A local energy with a node for a quartic-plus-sextic potential on the line

(a) A particle on the line has H = −d²/dx² + V with V = x⁶/2 + x⁴/4 (ħ²/2m = 1). E₀ < E₁ < … are its levels among even states. Bound the excited level E₁.
(b) E₀ < E₁ < … are its levels among odd states. The rest is as in (a).

Bounds are rounded outwards (lower ones down, upper ones up). Gaps and percentages come from the rounded numbers as printed.

(a) By symmetry all formulas are written for x > 0.

Let ξ = P exp(−∫W dx) have one node in x > 0. States that vanish at ξ's node form a subspace of codimension one, on which Barta's argument works on each side, so E₁ ≥ inf U with U = Hξ/ξ = V + W′ − W² + (2WP′ − P″)/P. W is chosen to cancel the pole, and primes mean d/dx.

Take P = x² − 1/4 and W = 2x. Then
  2WP′ − P″ = 8x² − 2 = 8(x² − 1/4)
  V + W′ − W² = x⁶/2 + x⁴/4 − 4x² + 2
  U = x⁶/2 + x⁴/4 − 4x² + 10
  U − 49/8 = x⁶/2 + x⁴/4 − 4x² + 31/8 = (x² − 3/2)²(x²/2 + 31/18) + x⁴/36 + x²/24 ≥ 0
so E₁ ≥ 49/8 > 6.12.

Upper bound. The eigenvalues of H on any two-dimensional subspace, its Ritz values, lie above E₀ and E₁ in turn. Take φ = e^(−5x²/4) and the orthogonal χ = (x² − 1/5)φ. Matrix elements are taken as (g, Hh) = ∫(g′h′ + Vgh). Averaging over the normalized φ², ⟨xⁿ⁺²⟩/⟨xⁿ⟩ = (n + 1)/5, so ⟨x²⟩ = 1/5, ⟨x⁴⟩ = 3/25, ⟨x⁶⟩ = 3/25, ⟨x⁸⟩ = 21/125 and ⟨x¹⁰⟩ = 189/625. Then
  (φ, Hφ) = ⟨x⁶/2 + x⁴/4 + 25x²/4⟩ = 3/50 + 3/100 + 5/4 = 67/50
  (φ, Hχ) = ⟨x⁸/2 + 3x⁶/20 + 31x⁴/5 − 25x²/4⟩ = 21/250 + 9/500 + 93/125 − 5/4 = −101/250
  (χ, Hχ) = ⟨x¹⁰/2 + x⁸/20 + 617x⁶/100 − 1249x⁴/100 + 25x²/4⟩ = 189/1250 + 21/2500 + 1851/2500 − 3747/2500 + 5/4 = 407/625
  ‖χ‖² = ⟨x⁴ − 2x²/5 + 1/25⟩ = 3/25 − 2/25 + 1/25 = 2/25
The Ritz values solve (E − 67/50)(E − 407/50) = 10201/5000, so E₀ ≤ 237/50 − √((17/5)² + 10201/5000) < 1.06 and E₁ ≤ 237/50 + √((17/5)² + 10201/5000) < 8.43.

So 6.12 ≤ E₁ ≤ 8.43, a gap of 33% of the spacing E₁ − E₀ (7.04). Numerically (uncertified) E₁ ≈ 8.081. On the same scale the lower bound misses it by 28%, and the upper by 5.0%.

(b) Writing ψ = xf(|x|) makes f a radial function in 3 dimensions, with ∇²f = f″ + 2f′/x and weight x². Below, x stands for |x|.

States that vanish at ξ's node form a subspace of codimension one, on which Barta's argument works on each side, so E₁ ≥ inf U with U = Hξ/ξ = V + div W − W² + (2WP′ − ∇²P)/P and div W = W′ + 2W/x.

Take P = x² − 2/3 and W = 9x/4. Then
  2WP′ − ∇²P = 9x² − 6 = 9(x² − 2/3)
  V + div W − W² = x⁶/2 + x⁴/4 − 81x²/16 + 27/4
  U = x⁶/2 + x⁴/4 − 81x²/16 + 63/4
  U − 41/4 = x⁶/2 + x⁴/4 − 81x²/16 + 11/2 = (x² − 3/2)²(x²/2 + 11/32) + (45/32)(x² − 11/6)² ≥ 0
so E₁ ≥ 41/4 = 10.25.

Take P = x² − 3/4 and W = 7x³/16 + 107x/64. Then
  2WP′ − ∇²P = 7x⁴/4 + 107x²/16 − 6 = (7x²/4 + 8)(x² − 3/4)
  V + div W − W² = 79x⁶/256 − 621x⁴/512 − 2489x²/4096 + 321/64
  U = 79x⁶/256 − 621x⁴/512 + 4679x²/4096 + 833/64
  U − 155/12 = (x² − 2)²(79x²/256 + 329/32768) + (375/32768)(x² − 34/15)² ≥ 0
so E₁ ≥ 155/12 > 12.91.

Upper bound. Take φ = e^(−5x²/4) and the orthogonal χ = (x² − 3/5)φ. Averaging over the normalized φ², ⟨xⁿ⁺²⟩/⟨xⁿ⟩ = (n + 3)/5, so ⟨x²⟩ = 3/5, ⟨x⁴⟩ = 3/5, ⟨x⁶⟩ = 21/25, ⟨x⁸⟩ = 189/125 and ⟨x¹⁰⟩ = 2079/625. Then
  (φ, Hφ) = ⟨x⁶/2 + x⁴/4 + 25x²/4⟩ = 21/50 + 3/20 + 15/4 = 108/25
  (φ, Hχ) = ⟨x⁸/2 − x⁶/20 + 61x⁴/10 − 35x²/4⟩ = 189/250 − 21/500 + 183/50 − 21/4 = −219/250
  (χ, Hχ) = ⟨x¹⁰/2 − 7x⁸/20 + 613x⁶/100 − 1741x⁴/100 + 49x²/4⟩ = 2079/1250 − 1323/2500 + 12873/2500 − 5223/500 + 147/20 = 1992/625
  ‖χ‖² = ⟨x⁴ − 6x²/5 + 9/25⟩ = 3/5 − 18/25 + 9/25 = 6/25
The Ritz values solve (E − 108/25)(E − 332/25) = 15987/5000, so E₀ ≤ 44/5 − √((112/25)² + 15987/5000) < 3.98 and E₁ ≤ 44/5 + √((112/25)² + 15987/5000) < 13.63.

So 12.91 ≤ E₁ ≤ 13.63, a gap of 7.8% of the spacing E₁ − E₀ (9.28). Numerically (uncertified) E₁ ≈ 13.194. On the same scale the lower bounds 10.25 and 12.91 miss it by 32% and 3.1%, and the upper by 4.7%.